Hydrogen at the focus of a hard spheroid

Let r₁ and r₂ be the distances from z = −2 and z = 2 on the axis. An electron is kept to r₁ + r₂ < 8, with ψ = 0 on the boundary and H = −½∇² − 1/r₂, in atomic units. Enclose E, the lowest level with L_z = 2, in the 3D continuum.

Bounds are rounded outwards (lower ones down, upper ones up), as are the least and greatest ratios before they are added. Gaps come from the printed numbers.

Removing the wall gives E ≥ −1/18. The ball of radius 2 about the nucleus fits inside, so a local-energy bound in it gives E ≤ 3.328. The ball of radius 6 contains the cavity, so a local-energy bound in it gives E ≥ 0.18034.

With ξ, η = (r₁ ± r₂)/4 and ψ = (x + iy)² f(ξ)g(η), 2r₁r₂(H − ε)ψ/ψ = α(ξ) + β(η), where
  αf = (1 − ξ²)f″ − 6ξf′ − (8εξ² + 4ξ)f,
  βg = (η² − 1)g″ + 6ηg′ + (8εη² − 4η)g.
For positive f and g that vanish at the wall, min α + min β ≥ 0 proves E ≥ ε, and max α + max β ≤ 0 proves E ≤ ε, since (H − ε)ψ/ψ then has one sign (Barta). Put ξ = 1 + t in f and η = 1 − 2t in g, with derivatives in t from now on. When a quotient's numerator and denominator are expanded in t^j(1 − t)^(n − j), it is a weighted mean of the ratios of their coefficients.

At ε = 0.8:
  αf = −(2t + t²)f″ − (6 + 6t)f′ − (10.4 + 16.8t + 6.4t²)f, and a finite α needs f″(1) = −4f′(1),
  f = (1 − t)(17 − 18t + 5t²) = 17 − 35t + 23t² − 5t³,
  α = (33.2 − 46.4t + 21.6t² + 31.2t³ − 32t⁴)/(17 − 18t + 5t²),
  with ratios 33.2/17 ≈ 1.953, 86.4/50 ≈ 1.728, 81.6/53 ≈ 1.540, 68/24 ≈ 2.833, 7.6/4 ≈ 1.900.
  βg = −(t − t²)g″ − (3 − 6t)g′ + (2.4 − 17.6t + 25.6t²)g,
  g = 3 − t − t²,
  β = (10.2 − 53.2t + 78t² − 8t³ − 25.6t⁴)/(3 − t − t²),
  with ratios 10.2/3 ≈ 3.400, −12.4/11 ≈ −1.127, −20.4/14 ≈ −1.457, 29.2/7 ≈ 4.171, 1.4/1 ≈ 1.400.
Since 1.53 − 1.46 > 0, E ≥ 0.8.

At ε = 1.1:
  αf = −(2t + t²)f″ − (6 + 6t)f′ − (12.8 + 21.6t + 8.8t²)f,
  f = (1 − t)(4 − 3t − t² + t³) = 4 − 7t + 2t² + 2t³ − t⁴,
  α = (−9.2 + 4t + 6.4t² − 0.8t³ − 12.8t⁴ − 8.8t⁵)/(4 − 3t − t² + t³),
  with ratios −9.2/4 ≈ −2.300, −42/17 ≈ −2.471, −69.6/27 ≈ −2.578, −49.6/20 ≈ −2.480, −25.2/7 ≈ −3.600, −21.2/1 ≈ −21.200.
  βg = −(t − t²)g″ − (3 − 6t)g′ + (4.8 − 27.2t + 35.2t²)g,
  g = 3 + 3t − 7t² + t³ + t⁴,
  β = (5.4 + 6.8t − 122.6t² + 300.8t³ − 232.8t⁴ + 8t⁵ + 35.2t⁶)/(3 + 3t − 7t² + t³ + t⁴),
  with ratios 5.4/3 ≈ 1.800, 39.2/21 ≈ 1.867, −7.6/53 ≈ −0.143, −13.6/63 ≈ −0.216, 83/37 ≈ 2.243, 20.8/10 ≈ 2.080, 0.8/1 ≈ 0.800.
Since −2.30 + 2.25 < 0, E ≤ 1.1.

Polynomials fitted to flatten α and β do better, and are checked exactly. Numerical solutions guide the fits and each ε. The ranges are taken at ε ≈ E, and gaps are relative to the rise 1.01 above the free level.
degree | range of α | range of β | lower | upper | relative gap | seconds
2 | 22 | 3.2 | 0.6 | 2.4 | 1.8 | 0.2
3 | 1.6 | 0.63 | 0.91 | 1.21 | 0.30 | 0.2
4 | 0.69 | 0.26 | 0.929 | 0.997 | 0.067 | 0.2
6 | 0.0070 | 0.0098 | 0.9568 | 0.9580 | 0.0012 | 0.2
8 | 4.2e-5 | 2.2e-4 | 0.957345 | 0.957363 | 1.8e-5 | 0.2
11 | 4.9e-9 | 5.3e-8 | 0.9573535678 | 0.9573535717 | 3.9e-9 | 0.2
α and β approach the separation constants −0.7420 and 0.7420 (uncertified).

Varying the wall's ξ:
wall's ξ | lower | upper
1.7 | 1.665875 | 1.665876
2 | 0.957353 | 0.957354
2.4 | 0.522678 | 0.522679
2.8 | 0.307240 | 0.307241